Choosing moments to bound the energy of a C₁₀H₁₀ hydrocarbon with one square in the Hubbard model

The molecule is C₁₀H₁₀, with the SMILES C=CC=C1C=CC1=CC=C. Its 10 carbons, numbered in that order, have one π orbital each, and the 10 bonds are 1–2–…–10 and 4–7. The Hamiltonian is H = −t Σ hᵢⱼ + U Σ nᵢ↑nᵢ↓, where hᵢⱼ = Σσ (c†ᵢσ cⱼσ + h.c.) hops along a bond. Here t = 1 and U = 3, so energies are in units of t.

E₀ is the lowest energy of this finite lattice model with 10 π electrons. Which of 10 families of constraints raise a lower bound on it most cheaply?

Bounds are rounded outwards (lower ones down, upper ones up), and in the table of candidates, shares between 1.5% and 2% are rounded down. Unless stated otherwise, gaps and percentages come from the printed numbers.

The Hückel levels are ±2.318, ±1.556, ±1.334, ±0.506 and ±0.410, so 10 free electrons close a shell below a gap of 0.820, at a total of −12.25. With the interaction, the best determinant found, which breaks spin symmetry with |n↑ − n↓| up to 0.78, gives E₀ ≤ −5.6854, and a Lanczos vector of spin 0 over 63,504 determinants gives E₀ ≤ −6.6938. Their difference, 1.0084, serves as the correlation energy.

A ground state makes the matrix ⟨A†B⟩ positive semidefinite for A, B in any list of operators, and has ⟨A†(Σnᵢ − 10)⟩ = 0, so the least ⟨H⟩ under these conditions is a lower bound. The first list has 1, cᵢσ, nᵢ, nᵢ↑nᵢ↓, cᵢ↑cᵢ↓, the spins Sᵢ and their adjoints. Averaging over spin rotations, particle–hole conjugation and the symmetry (1↔10, 2↔9, 3↔8, 4↔7, 5↔6) leaves 120 unknown moments, and the bound is −12.2503, which up to rounding is no better than dropping the interaction. No state has the optimal moments found. They make atom 2 empty, single and double with probabilities p₀ = 0.000, p₁ = 1.000 and p₂ = 0.000, for which Cauchy–Schwarz limits √(⟨h₁₂⟩² + ⟨h₂₃⟩²) to √(8p₁)(√p₀ + √p₂) = 0.00, yet they have √(1.738² + 0.976²) = 1.99.

At atom 4 the equations of motion are
  [c₄↑, H] = −c₃↑ − c₅↑ − c₇↑ + 3n₄↓c₄↑,
  [n₄↓c₄↑, H] = 3n₄↓c₄↑ − (n₄↓c₃↑ − S⁻₄c₃↓ + c†₃↓c₄↑c₄↓) − (n₄↓c₅↑ − S⁻₄c₅↓ + c†₅↓c₄↑c₄↓) − (n₄↓c₇↑ − S⁻₄c₇↓ + c†₇↓c₄↑c₄↓).
They suggest some of these 10 candidates, each taken together with adjoints, spin-rotated images and i ↔ j:
- Hubbard operators: nᵢ↓cᵢ↑ on the 10 atoms
- bond hops: c†ᵢσ cⱼσ′ on the 10 bonds
- bond pairs: cᵢσ cⱼσ′ on the 10 bonds
- spin-dressed electrons: Sᶻᵢcⱼ↑ + S⁻ᵢcⱼ↓ on the 10 bonds
- charge-dressed electrons: nᵢcⱼ↑ on the 10 bonds
- spin twists: Sᵢ×Sⱼ on the 10 bonds
- spin-dressed Hubbard operators: Sᶻᵢ(nⱼ↓ − ½)cⱼ↑ + S⁻ᵢ(nⱼ↑ − ½)cⱼ↓ on the 10 bonds
- distant spin dressings: Sᶻᵢcₖ↑ + S⁻ᵢcₖ↓ on the 10 pairs i, k two bonds apart
- distant charge dressings: nᵢcₖ↑ on the 10 pairs i, k two bonds apart
- four-site density matrices: ρ ⪰ 0 on the 14 connected sets of four

Each round tries every candidate left. The table gives the share of the remaining gap that it closes, and in brackets the moments that it adds. Of those that close at least 2% and a third of the round's largest share, the best per added moment is kept. A row ends when its family is kept. We stop after six rounds. Figures for sets whose bounds aren't printed use unrounded values.

candidate | round 1 | round 2 | round 3 | round 4 | round 5 | round 6
Hubbard operators | 87% (35)
bond hops | 79% (132) | 5% (132) | 17% (126) | 2% (114) | 0.2% (114) | 4% (62)
bond pairs | 49% (50) | 0% (50) | 0% (44) | 0% (44) | 0% (44) | 3% (22)
spin-dressed electrons | 0% (89) | 57% (123)
charge-dressed electrons | 61% (89) | 16% (123) | 8% (189) | 8% (245) | 8% (311) | 23% (188)
spin twists | 0% (25) | 0% (25) | 15% (25) | 2% (25) | 1.9% (19) | 0.4% (11)
spin-dressed Hubbard operators | 0% (101) | 24% (123) | 31% (183) | 38% (251)
distant spin dressings | 0% (88) | 39% (128) | 49% (204)
distant charge dressings | 0% (88) | 8% (128) | 6% (206) | 5% (306) | 11% (362) | 9% (219)
four-site density matrices | 94% (2823) | 70% (2802) | 62% (2737) | 45% (2650) | 44% (2547)

round | added | moments | largest block | seconds for the kept set | E₀ ≥ | gap/correlation energy
1 | Hubbard operators | 155 | 10 | 0.1 | −7.4086 | 71%
2 | spin-dressed electrons | 278 | 20 | 0.1 | −7.0014 | 31%
3 | distant spin dressings | 482 | 30 | 0.3 | −6.8493 | 15%
4 | spin-dressed Hubbard operators | 733 | 40 | 0.8 | −6.7908 | 9.6%
5 | four-site density matrices | 3280 | 40 | 42 | −6.7483 | 5.4%
6 | charge-dressed electrons | 3468 | 50 | 45 | −6.7356 | 4.1%

The spin-dressed electrons work together with the Hubbard operators: they raise the bound by under 0.001 in round 1, but by 0.4072 in round 2. Once the Hubbard operators are in, the gain from four-site density matrices falls from 5.227 to 0.499. Leaving one family out of the final set multiplies its gap by 1.73 (Hubbard operators), 2.2 (spin-dressed electrons), 1.52 (distant spin dressings), 1.69 (spin-dressed Hubbard operators), 2.1 (four-site density matrices) and 1.30 (charge-dressed electrons).

Here are some uncertified moments of the optima found, beside the symmetry-averaged trial state's. Spin correlations are left out where the energy needn't fix them yet.

moment | round 1 | round 2 | round 6 | trial state
⟨n₁↑n₁↓⟩ | 0.077 | 0.090 | 0.099 | 0.100
⟨n₂↑n₂↓⟩ | 0.124 | 0.129 | 0.131 | 0.130
⟨n₃↑n₃↓⟩ | 0.107 | 0.119 | 0.131 | 0.130
⟨n₄↑n₄↓⟩ | 0.115 | 0.132 | 0.142 | 0.143
⟨n₅↑n₅↓⟩ | 0.092 | 0.107 | 0.120 | 0.123
⟨h₁₂⟩ | 1.347 | 1.382 | 1.420 | 1.443
⟨h₂₃⟩ | 1.032 | 0.942 | 0.858 | 0.828
⟨h₃₄⟩ | 1.122 | 1.212 | 1.286 | 1.299
⟨h₄₅⟩ | 0.852 | 0.795 | 0.745 | 0.725
⟨h₄₇⟩ | 0.696 | 0.649 | 0.627 | 0.601
⟨S₁·S₂⟩ | – | −0.474 | −0.473 | −0.486
⟨S₂·S₃⟩ | – | −0.255 | −0.177 | −0.162
⟨S₃·S₄⟩ | – | −0.387 | −0.375 | −0.380
⟨S₄·S₅⟩ | – | −0.233 | −0.157 | −0.137

The mean occupations per one-electron orbital, each rounded on its own, are:

level | round 1 | round 2 | round 6 | trial state
−2.318 | 1.951 | 1.920 | 1.916 | 1.913
−1.556 | 1.901 | 1.878 | 1.870 | 1.867
−1.334 | 1.872 | 1.858 | 1.848 | 1.841
−0.506 | 1.560 | 1.673 | 1.704 | 1.711
−0.410 | 1.480 | 1.610 | 1.655 | 1.675
0.410 | 0.520 | 0.390 | 0.345 | 0.325
0.506 | 0.440 | 0.327 | 0.296 | 0.289
1.334 | 0.128 | 0.142 | 0.152 | 0.159
1.556 | 0.099 | 0.122 | 0.130 | 0.133
2.318 | 0.049 | 0.080 | 0.084 | 0.087

With the multipliers checked in interval arithmetic, the families kept give −6.7356 ≤ E₀ ≤ −6.6938. For other values of U, here is the bracket with the first list and Hubbard operators, and the share of it that one more family closes. Families that would need 1800 moments or more in the original model are left out.

U | 1 | 2 | 4 | 8 | 16
E₀ ≤ | −9.971 | −8.129 | −5.600 | −3.244 | −1.707
E₀ ≥ | −10.121 | −8.579 | −6.488 | −4.210 | −2.370
bond hops | 0% | 2% | 5% | 4% | 2%
bond pairs | 0% | 0% | 0% | 0% | 0%
spin-dressed electrons | 54% | 57% | 57% | 58% | 60%
charge-dressed electrons | 20% | 17% | 16% | 17% | 16%
spin twists | 0% | 0% | 0% | 0% | 0%
spin-dressed Hubbard operators | 20% | 21% | 29% | 50% | 61%
distant spin dressings | 45% | 43% | 36% | 27% | 14%
distant charge dressings | 18% | 12% | 5% | 1% | 0.2%